Ground-state bootstrap of two coupled Kerr oscillators with two-photon driving

Bosonic modes a and b have, with no cut-off on the number of quanta,
  H = a†²a² + (a†² + a²) + b†²b² + (b†² + b²) − 0.5(a†²b² + b†²a²) − 0.5(a†b + b†a).
Bound its lowest eigenvalue E₀ on both sides.

Bounds, including derived ones, are rounded outwards (lower ones down, upper ones up). Widths and growth factors come from the printed numbers, and keep two significant digits.

Means are taken in a ground state, averaged over (a, b) → (−a, −b), (a, b) → (b, a) and complex conjugation, so they are real. The equations of motion are
  [a, H] = 2a†a² − a†b² + 2a† − 0.5b
  [b, H] = −b†a² + 2b†b² − 0.5a + 2b†
Stationarity, ⟨[O, H]⟩ = 0, gives
  O = a²: 4⟨a†a³⟩ − 2⟨a†ab²⟩ + 2⟨a²⟩ + 4⟨a†a⟩ − ⟨ab⟩ − ⟨b²⟩ + 2 = 0
  O = ab: −⟨b†a³⟩ + 2⟨a†a²b⟩ + 2⟨b†ab²⟩ − ⟨b†³a⟩ − 0.5⟨a²⟩ + 4⟨b†a⟩ − 0.5⟨b²⟩ = 0
  O = b²: −2⟨b†a²b⟩ + 4⟨b†b³⟩ − ⟨a²⟩ − ⟨ab⟩ + 2⟨b²⟩ + 4⟨b†b⟩ + 2 = 0
No operator lowers the ground energy, so ⟨O†[H, O]⟩ ≥ 0:
  O = a: −2⟨a†²a²⟩ + ⟨b†²a²⟩ − 2⟨a²⟩ + 0.5⟨b†a⟩ ≥ 0
  O = a†: 2⟨a†²a²⟩ − ⟨b†²a²⟩ + 2⟨a²⟩ + 4⟨a†a⟩ − 0.5⟨b†a⟩ ≥ 0
  O = a†a: 2⟨b†²a²⟩ − 4⟨a²⟩ + 0.5⟨b†a⟩ ≥ 0
  O = a†b: ⟨a†b†²a³⟩ + 2⟨a†²b†a²b⟩ − ⟨b†³a²b⟩ − 2⟨a†b†²ab²⟩ + 0.5⟨a†b†a²⟩ + 2⟨b†a²b⟩ + ⟨b†²a²⟩ − 2⟨a†ab²⟩ + 4⟨a†b†ab⟩ − 0.5⟨b†²ab⟩ − 2⟨b†²b²⟩ + 0.5⟨b†a⟩ − 2⟨b²⟩ ≥ 0

By themselves, squares O†O with O above degree 2 add nothing, since their leading terms can't cancel. They count in the rows that impose both ⟨O†O⟩ ≥ 0 and ⟨O†[H, O]⟩ ≥ 0. The table has the least and greatest ⟨H⟩ that the constraints allow, for all O up to a degree, from exactly checked semidefinite duals. The width between them is relative to 0.0221, the best upper bound's gain over the best coherent state, whose energy is about −6.25.

constraints | free moments | lower | upper | width | seconds
squares only | 15 | −6.3002 | none | — | 0.03
both, degree 2 | 23 | −6.3002 | −1.5260 | 220 | 0.08
both, degree 3 | 47 | −6.2915 | −2.6767 | 160 | 0.2
both, degree 4 | 82 | −6.27212831 | −6.2411 | 1.4 | 1
both, degree 5 | 130 | −6.2721273625 | −6.27198 | 0.0067 | 9

A trial state with 30 oscillator states a mode gives E₀ ≤ −6.2721273624. With constraints left out at degree 4, each bound's distance from the opposite end of the best interval, [−6.2721273625, −6.2721273624], grows by the factor in brackets:

restriction | lower | upper
O above degree 2 only annihilates | −6.2903 (×19000) | −2.6060 (×120)
O above degree 2 has at most one creation operator | −6.272191 (×67) | −5.0675 (×39)
no O above degree 2 mixes modes | −6.2765 (×4600) | −2.3181 (×130)
⟨O†[H, O]⟩ ≥ 0 only to degree 3, stationarity kept | −6.27212831 (×1.0) | −6.2411 (×1.0)
⟨O†O⟩ only to degree 3 | −6.27311 (×1000) | −4.0270 (×72)

With ⟨H⟩ at most the trial state's energy, the constraints bound other means, beside uncertified values.

mean of | certified at degree 4 | an optimum with squares only
a†a | [2.54003, 2.54005] | 2.56
a†²a² | [6.23919, 6.23924] | 6.21
a†² + a² | [−4.98786, −4.98783] | −4.98
a†b + b†a | [5.07812, 5.07815] | 5.12
a†b† + ab | [−5.03030, −5.03027] | −5.02
a†b†ab | [6.34983, 6.34987] | 6.35

The best coherent state, rounded to a = 1.6i and b = 1.6i, gives E₀ ≤ −6.2464. The ratio ⟨a†²a²⟩/⟨a†a⟩² is in [0.9670, 0.9671], so the number distribution is narrower than Poisson's. The covariance of a†a and b†b is negative, in [−0.10203, −0.10188].